Boundary terms in a cluster bound for the t–J model on the anisotropic triangular lattice at n = 5/6

Spin-½ electrons move on an infinite two-dimensional lattice, and the operators c are projected so that no site is doubly occupied. The bond vectors, in the lattice basis, are of two types:
  α (sides): (1,0), (0,1), with t = 1, J = 1
  β (one diagonal): (1,1), with t = 0.5, J = 0.25
Each site has six bonds.

  H = Σ_bonds [−t T_ij + J(S_i·S_j − (1/4) n_i n_j)],

with T_ij = Σ_σ (c†_iσ c_jσ + h.c.), n_i = n_i↑ + n_i↓ and S_i the spin at i. There are n = 5/6 electrons per site, and e is the ground-state energy per site.

Take the cluster 00 01 10 11 12 21 22, with sites numbered 1 to 7 in that order. Sites are named by position, so 10 is the site at (1,0). Which equalities between the means of equivalent operators raise its lower bound on e most, starting from equal weights?

Bounds are rounded outwards (lower ones down, upper ones up). Gaps and percentages come from the printed numbers.

Averaging a ground state over the lattice's symmetries keeps its energy and gives equivalent terms equal means. So if a cluster operator h has the same total coefficient, for each type of term, as one cell of H − μ Σ n_i, then e − (5/6)μ = ⟨h⟩, which is at least the lowest level λ of h over all sectors of particle number and Sᶻ. Each bound has its own best μ, and a cluster's means refer to a mixture of the lowest states of h with the right density. The cluster has the bonds α 12 13 24 34 45 46 57 67, β 14 25 36 47. Equal weights give
  h = −0.25(T_12 + T_13 + T_24 + T_34 + T_45 + T_46 + T_57 + T_67) − 0.125(T_14 + T_25 + T_36 + T_47) + 0.25(S_1·S_2 + S_1·S_3 + S_2·S_4 + S_3·S_4 + S_4·S_5 + S_4·S_6 + S_5·S_7 + S_6·S_7) − 0.0625(n_1 n_2 + n_1 n_3 + n_2 n_4 + n_3 n_4 + n_4 n_5 + n_4 n_6 + n_5 n_7 + n_6 n_7) + 0.0625(S_1·S_4 + S_2·S_5 + S_3·S_6 + S_4·S_7) − (1/64)(n_1 n_4 + n_2 n_5 + n_3 n_6 + n_4 n_7) − μ[(1/7)(n_1 + n_2 + n_3 + n_4 + n_5 + n_6 + n_7)],
and e ≥ −1.5429 at μ ≈ 0.73. The largest sector has 210 states. Some of the means that should agree are (uncertified)
  T_12 0.107, T_24 0.429;
  S_1·S_2 −0.394, S_2·S_4 −0.115;
  n_1 n_2 0.766, n_2 n_4 0.491;
  T_14 0.262, T_25 0.208;
  S_1·S_4 −0.019, S_2·S_5 −0.198;
  n_1 n_4 0.577, n_2 n_5 0.676;
  n_1 0.923, n_2 0.836, n_4 0.645.

Upper bounds come from trial states. Uncorrelated sites, filled at random, have energy −25/64. A Fermi sea with one fixed spin direction on each site (hardly any net spin) gives e ≤ −0.8781. Separate strips holding 5/6 of the bonds, in matrix-product states of bond dimension 120, give e ≤ −1.1956. A gap is the distance from a lower bound to −1.1956, relative to the energy −25/64 + 1.1956 ≈ 0.8050 gained over the uncorrelated sites.

If operators F and G are equivalent in the lattice, a multiple of F − G may be added to h, and the best one forces ⟨F⟩ = ⟨G⟩. Below, operators are averaged over the permutations generated by (2 3)(5 6) and (1 7)(2 5)(3 6). We write S_ij = ½ c†_i σ c_j + h.c. (σ being the Pauli matrices). For the five types of operator whose means disagree most, among simple ones on up to three orbitals, imposing just the most violated relation gives
  n_2 T_45 − n_4 T_12, with mean 0.328: e ≥ −1.5176;
  T_24 − T_12, with mean 0.322: e ≥ −1.5192;
  n_1 T_45 − n_2 T_57, with mean 0.321: e ≥ −1.5193;
  n_2 T_34 − n_2 T_13, with mean 0.319: e ≥ −1.5198;
  S_2·S_4 − S_1·S_2, with mean 0.279: e ≥ −1.4731.
Each step below makes such trials and keeps the best, reoptimizing all coefficients. An arrow is a translation, and ~ another symmetry.
step | F | G | their sites | ⟨F⟩, ⟨G⟩ before | both after | lower bound | its rise as a share of the starting gap
1 | S_2·S_4 | S_1·S_2 | 01 11 ~ 00 01 | −0.115, −0.394 | −0.247 | −1.4731 | 20%
2 | n_2 T_57 | n_1 T_45 | 01 12 22 ~ 00 11 12 | 0.289, 0.187 | 0.255 | −1.4611 | 3.5%
3 | S_4·S_12 | S_2·S_45 | 11 00 01 ~ 01 11 12 | −0.104, −0.133 | −0.115 | −1.4576 | 1.0%
4 | S_2·S_5 | S_1·S_4 | 01 12 → 00 11 | 0.029, −0.004 | −0.002 | −1.4546 | 0.9%
5 | n_2 n_5 | n_1 n_4 | 01 12 → 00 11 | 0.690, 0.649 | 0.672 | −1.4534 | 0.3%
6 | S_2·S_15 | S_4·S_15 | 01 00 12 ~ 11 00 12 | −0.004, −0.021 | −0.015 | −1.4512 | 0.6%
7 | S_2·S_14 | S_4·S_25 | 01 00 11 ~ 11 01 12 | −0.133, −0.153 | −0.136 | −1.4477 | 1.0%
8 | n_1 n_2 | n_2 n_4 | 00 01 ~ 01 11 | 0.681, 0.666 | 0.677 | −1.4464 | 0.4%
9 | T_25 | T_14 | 01 12 → 00 11 | 0.240, 0.217 | 0.218 | −1.4439 | 0.7%
10 | n_4 T_12 | n_2 T_45 | 11 00 01 ~ 01 11 12 | 0.239, 0.229 | 0.236 | −1.4431 | 0.2%
11 | n_2 S_1·S_4 | n_4 S_2·S_5 | 01 00 11 ~ 11 01 12 | 0.049, 0.044 | 0.052 | −1.4420 | 0.3%
12 | n_4 T_23 | n_1 T_23 | 11 01 10 ~ 00 01 10 | −0.176, −0.181 | −0.182 | −1.4417 | 0.1%
13 | S_1·S_23 | S_4·S_23 | 00 01 10 ~ 11 01 10 | −0.010, −0.013 | −0.014 | −1.4416 | 0.03%

Steps 2, 3, 6, 7, 10, 11, 12 and 13 bring in operators that h did not contain. Rounded to three decimals, the final certificate, at μ = 0.967, adds to h
  0.618(S_2·S_4 − S_1·S_2) + 0.335(n_2 T_57 − n_1 T_45) + 0.28(S_4·S_12 − S_2·S_45) + 0.451(S_2·S_5 − S_1·S_4) + 0.385(n_2 n_5 − n_1 n_4) + 0.473(S_2·S_15 − S_4·S_15) + 0.323(S_2·S_14 − S_4·S_25) + 0.324(n_1 n_2 − n_2 n_4) + 0.193(T_25 − T_14) + 0.245(n_4 T_12 − n_2 T_45) + 0.364(n_2 S_1·S_4 − n_4 S_2·S_5) + 0.101(n_4 T_23 − n_1 T_23) + 0.062(S_1·S_23 − S_4·S_23).
With 0, 1, 2, … electrons the lowest levels are about 0.00, −0.93, −1.63, −2.06, −2.245, −2.247, −2.247, −2.247. The proved minimum gives e ≥ −2.2475 + 0.967 × 5/6 ≥ −1.4417. Keeping more decimals of the minimum gives −1.4416.

Optimizing the weights of H's terms imposes 8 relations and gives −1.4519. Whole families add to that:
family | more relations | lower bound | share of that gap closed
+ S_k·S_ij | 8 | −1.4416 | 4.0%
+ n_k S_i·S_j | 8 | −1.4442 | 3.0%
+ n_k T_ij | 8 | −1.4507 | 0.5%
+ the families on up to three orbitals together | 27 | −1.4383 | 5.3%
The single families' largest mismatches at the optimized weights are S_2·S_15 0.0005 against S_4·S_15 −0.021; n_2 S_4·S_5 −0.149 against n_4 S_1·S_2 −0.163; n_2 T_47 0.216 against n_1 T_25 0.214.
The family n_k n_i n_j, with three relations, gains next to nothing alone and has no row. The last row took 1 s from a warm start, and the 13 chosen relations reach 97% of its gain over their starting point.

The gap 0.2427 of the best bound splits among the terms of H by the difference of their uncertified means:
term | coefficient per site | mean in the bound | in the best trial state | part of the gap
T_ij on α bonds | −2 | 0.246 | 0.180 | 0.132
S_i·S_j on α bonds | 2 | −0.231 | −0.194 | 0.074
n_i n_j on α bonds | −0.5 | 0.676 | 0.689 | −0.007
T_ij on β bonds | −0.5 | 0.219 | 0.135 | 0.042
S_i·S_j on β bonds | 0.25 | 0.018 | 0.028 | 0.003
n_i n_j on β bonds | −0.0625 | 0.673 | 0.684 | −0.001

Result: −1.4383 ≤ e ≤ −1.1956, a gap of 30%. The lower bound comes from adding the families on up to three orbitals together, by a separate certificate that is not shown. The best mean-field energy found, −0.8781, is too high by 0.3175 to 0.5602.